Binary alloy on the hcp lattice, with V₁, V₁′, V₃ and Y

The infinite hcp lattice consists of the integer points (x, y, z) with x − y ≡ 0 mod 3 for even z and x − y ≡ 1 mod 3 for odd z, with metric R² = x² + xy + y² + 2z². Each site has an occupation n = 0 or 1, and H = Σ V nᵢnⱼ + Σ Y nᵢnⱼnₖnₗ, counting each pair once, with couplings labelled by symmetry class. A solute atom has n = 1, and a host atom n = 0. Y acts on every image of the regular tetrahedron (2,−1,0), (0,0,0), (1,1,0), (1,0,1) (2 per site).

class | R² | example | pairs per site
1 | 3 | (0,0,0) to (1,1,0), Δz = 0 | 3
1′ | 3 | (0,0,0) to (1,0,1), Δz = ±1 | 3
3 | 8 | (0,0,0) to (0,0,2) | 1

Bound the least energy per site E₀ at each concentration θ from 0 to 1/2, for (V₁, V₁′, V₃, Y) = (6, 6, 1, 2) and (8, 1, 2, 3).

With spatial averages θ = ⟨n⟩, P = ⟨nᵢnⱼ⟩ and U = ⟨nᵢnⱼnₖnₗ⟩, the energy per site is E = 3V₁P₁ + 3V₁′P₁′ + V₃P₃ + 2YU. An inequality that holds in every state of a small cluster can be averaged over all the cluster's symmetry images. That makes it a linear constraint on these moments in any configuration, periodic or not. Below, a, b, c, … are the values on a cluster's sites, in order, and brackets give the classes of their pairs. Coexisting domains of two structures attain the chord between their points (θ, E). Kanamori's method proves a chord to be E₀ by writing E minus the chord as a sum of nonnegative terms.

For (6, 6, 1, 2), E = 18P₁ + 18P₁′ + P₃ + 4U. A search of periodic cells suggests these structures, with moments (θ, P₁, P₁′, P₃, U):
I: the pure host; (0, 0, 0, 0, 0); E = 0
II: solute atoms only where 2x − z ≡ 0 mod 5 (10-site cell, space group C2/c); (1/5, 0, 0, 0, 0); E = 0
III: solute atoms only at (0,0,0), (0,2,1), with periods (0,0,2), (2,2,0), (−2,4,0) (8-site cell, D0₁₉ order); (1/4, 0, 0, 1/4, 0); E = 1/4
IV: solute atoms only where y + z ≡ 0 mod 3 (6-site cell, space group C2/c); (1/3, 0, 1/9, 0, 0); E = 2
V: solute atoms only where 2x − z ≡ 0, 1 mod 5 (10-site cell, space group C2/c); (2/5, 1/15, 2/15, 0, 0); E = 18/5
VI: solute atoms only where x + y ≡ 0 mod 2 (4-site cell, B19 order); (1/2, 1/6, 1/6, 1/2, 0); E = 13/2

Chord I–II is exact, as E = 18P₁ + 18P₁′ + P₃ + 4U ≥ 0.
On the triangular bipyramid a (1,0,−1), b (2,−1,0), c (0,0,0), d (1,1,0), e (1,0,1) [bc, bd, cd in class 1; ab, ac, ad, be, ce, de in 1′; ae in 3], the integer N = a+b+c+d+e has ⟨N⟩ = 5θ and ⟨N²⟩ = 5θ + 6P₁ + 12P₁′ + 2P₃, so (N−1)(N−2) ≥ 0 gives L₁ = 1 − 5θ + 3P₁ + 6P₁′ + P₃ ≥ 0.
Chord II–III is exact, as E − (5θ − 1) = L₁ + 15P₁ + 12P₁′ + 4U ≥ 0.
On the regular tetrahedron a (2,−1,0), b (0,0,0), c (1,1,0), d (1,0,1) [ab, ac, bc in 1; ad, bd, cd in 1′], N = a+b+c+d has ⟨N⟩ = 4θ and ⟨N²⟩ = 4θ + 6P₁ + 6P₁′, so (N−1)(N−2) ≥ 0 gives L₂ = 1 − 4θ + 3P₁ + 3P₁′ ≥ 0.
Chord III–IV is exact, as E − (21θ − 5) = L₁ + 4L₂ + 3P₁ + 4U ≥ 0.
Chord IV–V is exact, as E − (24θ − 6) = 6L₂ + P₃ + 4U ≥ 0.
On (0,0,0), (1,1,0), (−1,2,0) [all pairs in class 1], (a+b+c−1)(a+b+c−2) ≥ 0 gives L₃ = 1 − 3θ + 3P₁ ≥ 0.
On the sites of L₁, N = a+b+c+d+e has ⟨N⟩ = 5θ and ⟨N²⟩ = 5θ + 6P₁ + 12P₁′ + 2P₃, so (N−2)(N−3) ≥ 0 gives L₄ = 3 − 10θ + 3P₁ + 6P₁′ + P₃ ≥ 0.
Chord V–VI is exact, as E − (29θ − 8) = 4L₂ + L₃ + L₄ + 4U ≥ 0.

The formation energies E − 41θ are −41/5 (II), −10 (III), −35/3 (IV), −64/5 (V) and −14 (VI). A linear program at fixed θ also bounds E₀, starting from the range that the one-site moment leaves each term alone (Fréchet's inequalities). The table gives its bound at the θ of II, III, IV, V and VI as larger clusters are admitted, and the worst gap there, relative to the 3 by which VI beats a random arrangement with the same θ, which has E = 19/2.

θ | 1/5 | 1/4 | 1/3 | 2/5 | 1/2 | gap
each term alone (Fréchet) | 0 | 0 | 0 | 0 | 0 | 217%
plus L on ≤ 3 sites | 0 | 0 | 0 | 6/5 | 3 | 117%
plus L on ≤ 4 sites | 0 | 0 | 2 | 18/5 | 6 | 17%
plus L on ≤ 5 sites | 0 | 1/4 | 2 | 18/5 | 13/2 | 0

For (8, 1, 2, 3), E = 24P₁ + 3P₁′ + 2P₃ + 6U. The candidates are:
I: θ = 0, E = 0
II: θ = 1/5, E = 0
IV: θ = 1/3, E = 1/3
V: θ = 2/5, E = 2
VII: solute atoms only where 2x + 2y + z ≡ 0, 3 mod 4 (4-site cell, space group C2/m); (1/2, 1/6, 1/4, 0, 0); E = 19/4

Chord I–II is exact, as E = 24P₁ + 3P₁′ + 2P₃ + 6U ≥ 0.
Chord II–IV is exact, as E − ((5/2)θ − 1/2) = (1/2)L₁ + (45/2)P₁ + (3/2)P₃ + 6U ≥ 0.
Chord IV–V is exact, as E − (25θ − 8) = (1/2)L₁ + (15/2)L₃ + (3/2)P₃ + 6U ≥ 0.
Chord V–VII is exact, as E − ((55/2)θ − 9) = (15/2)L₃ + (1/2)L₄ + (3/2)P₃ + 6U ≥ 0.
The formation energies E − 35θ are −7 (II), −34/3 (IV), −12 (V) and −51/4 (VII).

The searches whose results were kept took 0.03 s, with candidate clusters and inequalities already listed.